Barta's bound for the XXZ model on a 13-site fragment of the face-centred cubic lattice

For 13 spins 1/2, H = Σ (−SᵢˣSⱼˣ − SᵢʸSⱼʸ + 0.5 SᵢᶻSⱼᶻ) over 24 bonds: 1–3, 1–5, 2–4, 2–6, 3–5, 3–7, 3–9, 3–11, 4–6, 4–8, 4–10, 4–13, 5–9, 5–11, 5–12, 6–10, 6–12, 6–13, 7–9, 8–10, 9–11, 9–12, 10–12, 10–13. Bound the lowest energy E with total Sᶻ = 1/2, and the step from E to the lowest energy with Sᶻ = 3/2.

Bounds are rounded outwards (lower ones down, upper ones up) unless marked “about”, and the stars' minima are rounded down. Errors and the step's range come from the printed bounds.

Every exchange element is −1/2, though the graph has odd loops, so E ≥ min Hψ/ψ for any ψ > 0 on the 1716 configurations with 6 spins down. If a counts antiparallel bonds, ψ = 1 has Hψ/ψ = 3 − 0.75a. As a is at most 18 and averages 24×2×6×7/(13×12) = 168/13, −10.5 ≤ E ≤ −6.692.

Take ψ = tᵃ with t = 1.2. Exchanging an antiparallel bond's spins adds −½t^(the change in a) to the diagonal energy. The worst configuration at each a:
a | configurations | down spins of the worst | Hψ/ψ
18 | 1 | {3,4,5,6,9,10} | −1.5 − ½(8t⁻¹ + 6t⁻² + 4t⁻³) ≥ −8.075
17 | 18 | {3,4,5,6,8,9} | −1.25 − ½(t + 2 + 7t⁻¹ + 5t⁻² + 2t⁻³) ≥ −8.082
16 | 114 | {1,4,6,7,10,11} | −1 − ½(4t + 2 + 6t⁻¹ + 4t⁻²) ≥ −8.289
15 | 254 | {1,3,4,6,10,11} | −0.75 − ½(2t² + 4t + 2 + 4t⁻¹ + 3t⁻²) ≥ −8.299
14 | 340 | {2,3,4,5,8,9} | −0.5 − ½(2t³ + 3t² + 2t + 4t⁻¹ + 3t⁻²) ≥ −8.297
13 | 358 | {2,4,5,8,9,12} | −0.25 − ½(3t² + 6t + 4) ≥ −8.010
12 | 284 | {2,4,5,8,9,11} | −½(2t³ + 4t² + 4t + 2) ≥ −8.008
11 | 144 | {2,5,8,9,11,12} | 0.25 − ½(4t³ + 3t² + 4t) ≥ −7.766
10 | 105 | {2,5,6,9,11,12} | 0.5 − ½(t⁵ + 3t³ + 6t²) ≥ −7.657
9 | 50 | {1,2,3,5,8,11} | 0.75 − ½(t⁵ + 3t³ + 3t² + 2t) ≥ −6.447
8 | 10 | {2,3,5,9,11,12} | 1 − ½(t⁵ + 4t³ + 3t) ≥ −5.501
7 | 22 | {1,3,5,9,11,13} | 1.25 − ½(t⁵ + 2t³ + 3t² + t) ≥ −4.483
6 | 8 | {1,2,3,5,9,11} | 1.5 − ½(t⁵ + 4t³ + t) ≥ −3.801
5 | 2 | {1,3,5,7,9,12} | 1.75 − ½(2t⁵ + 3t²) ≥ −2.899
4 | 4 | {1,3,5,9,11,12} | 2 − ½(2t⁵ + 2t³) ≥ −2.217
2 | 2 | {1,3,5,7,9,11} | 2.5 − ½(2t⁵) ≥ 0.011
So E ≥ −8.299. Raising t worsens the row a = 15, and lowering it a = 16. Numerically, those values of a hold 27% and 20% of the true state's weight.

For comparison, a star of d bonds with Sᶻ = m has its lowest level at −Δ/4 − ½√((d+1)²/4 + (Δ² − 1)m²) if |m| ≤ (d − 1)/2, where Δ = 0.5 is the zz coupling. Its polarized states, at Δd/4, lie higher. H is half the sum of the stars of 2, 3, 4 and 5 bonds around every site, with the minima −0.125 − ½√(1.5² − 0.75×0.5²), −0.125 − 4/4, −0.125 − ½√(2.5² − 0.75×0.5²) and −0.125 − 6/4, so E ≥ ½(−4×0.844 − 2×1.125 − 1.357 − 6×1.625) = −8.3665.

The eigenvector certifies −7.50826 ≤ E ≤ −7.50825. Barta's and Rayleigh's bounds, each optimized, with parameters counted after symmetry and errors relative to that upper end:
  tᵃ (1 parameter): −8.296 (10%) and −7.364 (1.9%)
  a factor per bond and site (11 parameters): −7.835 (4.4%) and −7.388 (1.6%)
  + pairs at distance 2 (17 parameters, 0.2 s): −7.685 (2.4%) and −7.5053 (0.039%)
  + all pairs (22 parameters): −7.665 (2.1%) and −7.5055 (0.037%)
Rayleigh's best t is about 1.278, and at its unrounded value Barta's bound is about −9.2.

With 5 spins down, such functions give [−7.236, −7.1128]. So by them alone the step lies between −7.236 + 7.5055 = 0.2695 and −7.1128 + 7.665 = 0.5522. That sector's eigenvector certifies [−7.11467, −7.11466], and the two eigenvectors narrow the difference to [0.39358, 0.3936].